The equation of state of the Hubbard model on a chain with four-rings and three sites per cell

Spin-½ electrons move on an infinite one-dimensional lattice with sites A, B and C in each cell. Each cell's bonds, with the far end's cell offset in brackets, are of four types:
  α: A–C
  β: B–C
  γ: A–A(1)
  δ: C–C(1)
Coordination numbers are 3 for A, 1 for B, and 4 for C.

  H = −Σ_bonds t T_ij + Σ_sites U d_i,

with T_ij = Σ_σ (c†_iσ c_jσ + h.c.), n_i = n_i↑ + n_i↓ and d_i = n_i↑ n_i↓. Here t = 1 and U = 10. Let e(n) be the ground-state energy per site at n electrons per site. What do bounds on it prove about the chemical potential, the charge gap at n = 2/3 and phase separation?

Bounds are rounded outwards (lower ones down, upper ones up), the lines' intercepts down and trial values Φ up. Percentages come from the printed numbers.

Lower bounds come from Anderson's argument. In a symmetry-averaged state equivalent terms have equal means, so one cell of H − μ Σ n_i has the same mean as any cluster operator h with the same total coefficient for each type of term. That mean is at least the lowest level of h over all particle numbers, or the sum of these if several clusters share h. The coefficients are optimized on the sites A0 B0 C0 C1 (I) and A0 A1 C1 A2 (II), and then on A0 C0 A1 B1 C1 A2 C2, there with T_ij and S_i·S_j allowed on further pairs (S_i the spin at i), in 1 s a point. Sites are named by position, so B1 is site B of cell 1. Upper bounds are from matrix-product states of bond dimension up to 56. The gap between the two is given relative to the energy that the upper bound gains over uncorrelated sites, filled at random so as to minimize just the on-site terms.

At n = 2/3, with sites numbered from 1 as listed, the coefficients on four sites, at μ = 0.56, round to
  h on I = −0.63 T_13 − T_23 − T_34 + 1.28 d_1 + 10 d_2 + 7.44 d_3 + 2.1 d_4 − 0.03 n_1 − 0.56 n_2 − 0.35 n_3 − 0.18 n_4.
  h on II = −0.37 T_23 − (T_12 + T_24)/2 + 3.26(d_1 + d_4)/2 + 5.46 d_2 + 0.46 d_3 − 0.31(n_1 + n_4)/2 − 0.22 n_2 − 0.03 n_3.
With 0, 1, 2, … electrons the lowest levels are about 0.00, −1.89, −2.814, −2.812, −2.42, −1.13, 1.36, 8.75, 18.58 on I; 0.00, −0.97, −1.422, −1.419, −1.25, −0.70, 0.66, 2.66, 8.06 on II. The proved minima give e ≥ [−2.8137 − 1.4220 + 0.56 × 2]/3 ≥ −1.039. A separate certificate, not shown, has less rounded coefficients, and its own minima over all particle numbers give −1.038.

The table's other lower bounds, including all those on 7 sites, come from separate certificates that are not shown. Unless stated otherwise, what follows uses the better lower bound in each row. Each certificate holds at every density, as a line of slope μ below e(n).
n | lower bound, 4 sites | lower bound, 7 sites | upper bound | uncorrelated sites | gap | the better bound's line
1/6 | −0.529 | −0.497 | −0.462 | 0 | 7.6% | −0.076 − 2.531n
1/3 | −0.895 | −0.770 | −0.701 | 0 | 9.8% | −0.517 − 0.76n
1/2 | −1.088 | −0.865 | −0.771 | 0 | 12% | −0.697 − 0.336n
2/3 | −1.038 | −0.854 | −0.755 | 0 | 13% | −1.08 + 0.338n
5/6 | −0.869 | −0.700 | −0.601 | 0 | 16% | −1.847 + 1.376n
1 | −0.495 | −0.356 | −0.311 | 0 | 14% | −5.358 + 5.002n
7/6 | 0.798 | 0.967 | 1.066 | 1.667 | 16% | −9.096 + 8.625n
Exactly, e(0) = 0 and e(2) = 10.

Since e is convex, its slopes on either side of n lie between those of any chords to a lower and a higher density. The best chords give:
  n = 1/6: μ ≥ (−0.497 − 0)/(1/6) ≥ −2.99 and μ ≤ (−0.701 + 0.497)/(1/6) ≤ −1.22
  n = 1/3: μ ≥ (−0.770 + 0.462)/(1/6) ≥ −1.85 and μ ≤ (−0.771 + 0.770)/(1/6) ≤ 0.00
  n = 1/2: μ ≥ (−0.865 + 0.701)/(1/6) ≥ −0.99 and μ ≤ (−0.755 + 0.865)/(1/6) ≤ 0.66
  n = 2/3: μ ≥ (−0.854 + 0.701)/(1/3) ≥ −0.46 and μ ≤ (−0.601 + 0.854)/(1/6) ≤ 1.52
  n = 5/6: μ ≥ (−0.700 + 0.755)/(1/6) ≥ 0.33 and μ ≤ (−0.311 + 0.700)/(1/6) ≤ 2.34
  n = 1: μ ≥ (−0.356 + 0.601)/(1/6) ≥ 1.47 and μ ≤ (1.066 + 0.356)/(1/6) ≤ 8.54
  n = 7/6: μ ≥ (0.967 + 0.311)/(1/6) ≥ 7.66 and μ ≤ (10 − 0.967)/(5/6) ≤ 10.84
The charge gap at n = 2/3, the jump of the slope, is at most 1.52 + 0.46 = 1.98. Chords cannot show that it is positive.

If two densities coexist, e is linear between them. That rules out these pairs, and any that enclose them:
  0 and 1/3: mixed with weights 1/2 and 1/2, they have energy at least −0.385, but e(1/6) ≤ −0.462;
  1/6 and 1/2: mixed with weights 1/2 and 1/2, they have energy at least −0.681, but e(1/3) ≤ −0.701;
  1/3 and 5/6: mixed with weights 1/3 and 2/3, they have energy at least −0.724, but e(2/3) ≤ −0.755;
  1/2 and 1: mixed with weights 1/3 and 2/3, they have energy at least −0.526, but e(5/6) ≤ −0.601;
  5/6 and 7/6: mixed with weights 1/2 and 1/2, they have energy at least 0.133, but e(1) ≤ −0.311;
  1 and 2: mixed with weights 5/6 and 1/6, they have energy at least 1.370, but e(7/6) ≤ 1.066.

At a given μ the density minimizes e − μn. A line a + sn and a trial value Φ of e − μn then require a + (s − μ)n ≤ Φ.
  At μ = −0.5 the state with n = 1/3 reaches −0.534, so n ≥ (−0.534 + 0.076)/(−2.531 + 0.5) ≥ 0.22 and n ≤ (−0.534 + 1.080)/(0.338 + 0.5) ≤ 0.66.
  At μ = 2 the state with n = 1 reaches −2.311, so n ≥ (−2.311 + 1.847)/(1.376 − 2) ≥ 0.74 and n ≤ (−2.311 + 5.358)/(5.002 − 2) ≤ 1.02.
  At μ = 4 the state with n = 1 reaches −4.311, so n ≥ (−4.311 + 1.847)/(1.376 − 4) ≥ 0.93 and n ≤ (−4.311 + 9.096)/(8.625 − 4) ≤ 1.04.
  At μ = 6.5 the state with n = 1 reaches −6.811, so n ≥ (−6.811 + 5.358)/(5.002 − 6.5) ≥ 0.96 and n ≤ (−6.811 + 9.096)/(8.625 − 6.5) ≤ 1.08.